A moment bootstrap for the pair-hopping model on the lonsdaleite lattice at n = 3/8

Spin-½ electrons move on an infinite three-dimensional lattice with sites A, B, C and D in each cell. Each cell's bonds, with the far end's cell offset in brackets, are of two types:
  α: A–B, C–D
  β: B–C, C–B(1,0,0), C–B(0,1,0), D–A(0,0,1), D–A(1,0,1), D–A(0,1,1)
Each site has four bonds.

  H = Σ_bonds [−t T_ij − W P_ij],

with T_ij = Σ_σ (c†_iσ c_jσ + h.c.), n_i = n_i↑ + n_i↓ and P_ij = c†_i↑ c†_i↓ c_j↓ c_j↑ + h.c. Here t = 1 and W = 0.5. There are n = 3/8 electrons per site, or 3/2 per cell, and e is the ground-state energy per site. Which families of operators raise the lower bound on e most?

Bounds on e are rounded outwards (lower ones down, upper ones up), and a tiny safety margin can shift even round values. Gaps and percentages come from the rounded bounds.

For any operators O_a, the matrix ⟨O_a† O_b⟩ is positive semidefinite. The expectation values (moments) of a ground state averaged over the symmetries of H obey this. So the least energy of all symmetric moments that do, and that have the given density, is a lower bound, which a sum of squares certifies. Sites are named by position, so B100 is site B of cell (1,0,0). The equation of motion
  [c↑(A111), H] = −[c↑(D010) + c↑(D100) + c↑(D110) + c↑(B111)] − 0.5 c†↓(A111) [c↓(D010) c↑(D010) + c↓(D100) c↑(D100) + c↓(D110) c↑(D110) + c↓(B111) c↑(B111)]
suggests which O to try.

Positive density matrices on single bonds, kept throughout, give e ≥ −1.6992. At that optimum the amplitudes g = ⟨c†_i↑ c_j↑⟩ around a site have Σg² = 4 × 0.186² ≈ 0.138, within Pauli's limit ⟨n↑⟩(1 − ⟨n↑⟩) = 0.1875 × 0.8125 ≈ 0.152. Operators are taken from windows: those of radius 0 to 2, counted in bonds, around the sites B000 C000 hold 2, 8 and 26 sites. Taking as O every c_i and c†_i in the largest window gives −1.4136. That optimum has Σg² = 4 × 0.137² ≈ 0.075. The site is empty, spin up, spin down or doubly occupied with probabilities 0.783, 0.0295, 0.0295 and 0.158, for which Cauchy–Schwarz allows 0.0295(√0.783 + √0.158)² ≈ 0.049, so no state has these moments. Adding b_iσ = (2n_i,−σ − 1)c_iσ gives −1.2056. With windows of radius 0, 1 and 2 this bound is −1.6992, −1.3688 and −1.2056.

Upper bounds come from trial states. Uncorrelated sites, filled at random, have energy 0. A BCS state (on-site pair amplitudes up to 0.12) gives e ≤ −1.0543. Separate rods holding 3/4 of the bonds, in matrix-product states of bond dimension 50, give e ≤ −0.8999. A gap is the distance from a lower bound to −1.0543, relative to the energy 1.0543 gained over the uncorrelated sites.

Each round now tries every remaining family and keeps the best. One-site operators fill the window of radius 2, and the others that of radius 1, which has 7 bonds. Here a pair i, j is a bond; a triple i, j, k is any three connected sites; l is two bonds from i; ñ_i = n_i − 1; S is the spin. Adjoints and all spin components are included. The 4-site ρ is the density matrix of the sites B000 C000 D000 A001. A ground state also has ⟨[H, O]⟩ = 0, which is tried for number-conserving O of low degree whose equation needs no new moments. Trials above a size limit were skipped. Each entry is the rise of the rounded lower bound, in percent of the distance 0.1513 from −1.2056 to the upper bound, and 0 stands for anything under 0.05.
family | new moments at first | round 1 | round 2 | round 3 | round 4 | round 5 | round 6
{n_i, n_i², S_i, c†_i c_j} | 197 | 0 | 0 | 0.5 | 0.9 | 0.1 | not tried
{c_i c_i, c_i c_j} | 59 | 0 | 8.1 | kept | kept | kept | kept
ñ_i c_j | 105 | 3.8 | 4.9 | 1.1 | 2.2 | kept | kept
S_i c_j | 118 | 4.2 | 3.0 | 3.0 | 1.7 | 1.3 | kept
c†_i c_j c_j | 104 | 13.2 | kept | kept | kept | kept | kept
S_i S_j | 16 | 0 | 0 | 0 | 0 | 0 | 0
ñ_i ñ_j | 8 | 0 | 0 | 0 | 0 | 0 | 0
S_i b_j | 118 | 3.6 | 1.9 | 1.6 | 0.7 | not tried | not tried
c†_i c_j c_k | 813 | 0 | 5.2 | 3.6 | kept | kept | kept
ñ_i ñ_j c_k | 528 | 0 | 0 | 0 | not tried | not tried | not tried
c_i c_l | 36 | 0 | 0 | 0 | 1.2 | 0.5 | 0.5
S_i c_l | 250 | 0 | 0.1 | 0.2 | not tried | not tried | not tried
4-site ρ | 483 | 0.8 | 4.8 | 1.4 | 1.0 | not tried | not tried
⟨[H, O]⟩ = 0 | 0 | no equations | 0.1 | 0.4 | 0.1 | 0.1 | 0
Once c†_i c_j c_j is in, the gain from {c_i c_i, c_i c_j} grows from 0% to 8.1%. Once c†_i c_j c_j is in, the gain from c†_i c_j c_k grows from 0% to 5.2%. Most of what ñ_i c_j offered in round 2 is also supplied by {c_i c_i, c_i c_j}. Most of what 4-site ρ offered in round 2 is also supplied by {c_i c_i, c_i c_j}.

In the ladder each row adds to those above it. The last columns are some uncertified means at one optimum. Sums and limits use their unrounded values.
added | moments | largest matrix | seconds for this solve alone | lower bound | gap | T_ij on α | P_ij on α | T_ij on β | P_ij on β | S_i·S_j on α | Σg² | its Cauchy–Schwarz limit
bonds only | 18 | 4 | <0.1 | −1.6992 | 61% | 0.744 | 0.211 | 0.744 | 0.211 | −0.123 | 0.138 | 0.114
c_i | 44 | 26 | <0.1 | −1.4136 | 34% | 0.549 | 0.315 | 0.549 | 0.315 | −0.045 | 0.075 | 0.049
b_i | 104 | 52 | 0.1 | −1.2056 | 14% | 0.533 | 0.144 | 0.530 | 0.144 | −0.052 | 0.070 | 0.141
c†_i c_j c_j | 208 | 66 | 0.2 | −1.1856 | 12% | 0.544 | 0.125 | 0.525 | 0.127 | −0.036 | 0.070 | 0.144
{c_i c_i, c_i c_j} | 260 | 66 | 0.3 | −1.1733 | 11% | 0.540 | 0.110 | 0.528 | 0.111 | −0.048 | 0.071 | 0.145
c†_i c_j c_k | 1154 | 138 | 4 | −1.1678 | 11% | 0.535 | 0.104 | 0.531 | 0.104 | −0.034 | 0.071 | 0.146
ñ_i c_j | 1332 | 152 | 6 | −1.1645 | 10% | 0.536 | 0.100 | 0.532 | 0.099 | −0.027 | 0.071 | 0.147
S_i c_j | 1555 | 166 | 9 | −1.1626 | 10% | 0.536 | 0.099 | 0.532 | 0.096 | −0.029 | 0.071 | 0.147
c_i c_l | 1594 | 166 | 10 | −1.1618 | 10% | 0.537 | 0.099 | 0.532 | 0.094 | −0.029 | 0.071 | 0.147
A spin with four neighbours has Σ_j S_i·S_j ≥ −1.5. In the row 'c_i', a site holds a spin with probability 0.059, which allows −0.089, yet the sum is −0.179. The later rows respect this to 0.01.

From the bound −1.1618 after round 6, leaving out c_i costs 0.1309; c†_i c_j c_j costs 0.0157; c†_i c_j c_k costs 0.0050; S_i c_j costs 0.0019; {c_i c_i, c_i c_j} costs 0.0018; b_i costs 0.0015; ñ_i c_j costs 0.0010; c_i c_l costs 0.0008.

The gap 0.1075 of the best bound splits among the terms of H by the difference of their uncertified means:
term | coefficient per site | mean in the bound | in the best trial state | part of the gap
T_ij on α bonds | −0.5 | 0.53733 | 0.49891 | 0.0192
P_ij on α bonds | −0.25 | 0.09924 | 0.05852 | 0.0102
T_ij on β bonds | −1.5 | 0.53167 | 0.49763 | 0.0511
P_ij on β bonds | −0.75 | 0.09437 | 0.05836 | 0.0270

Result: −1.1618 ≤ e ≤ −1.0543, a gap of 10%.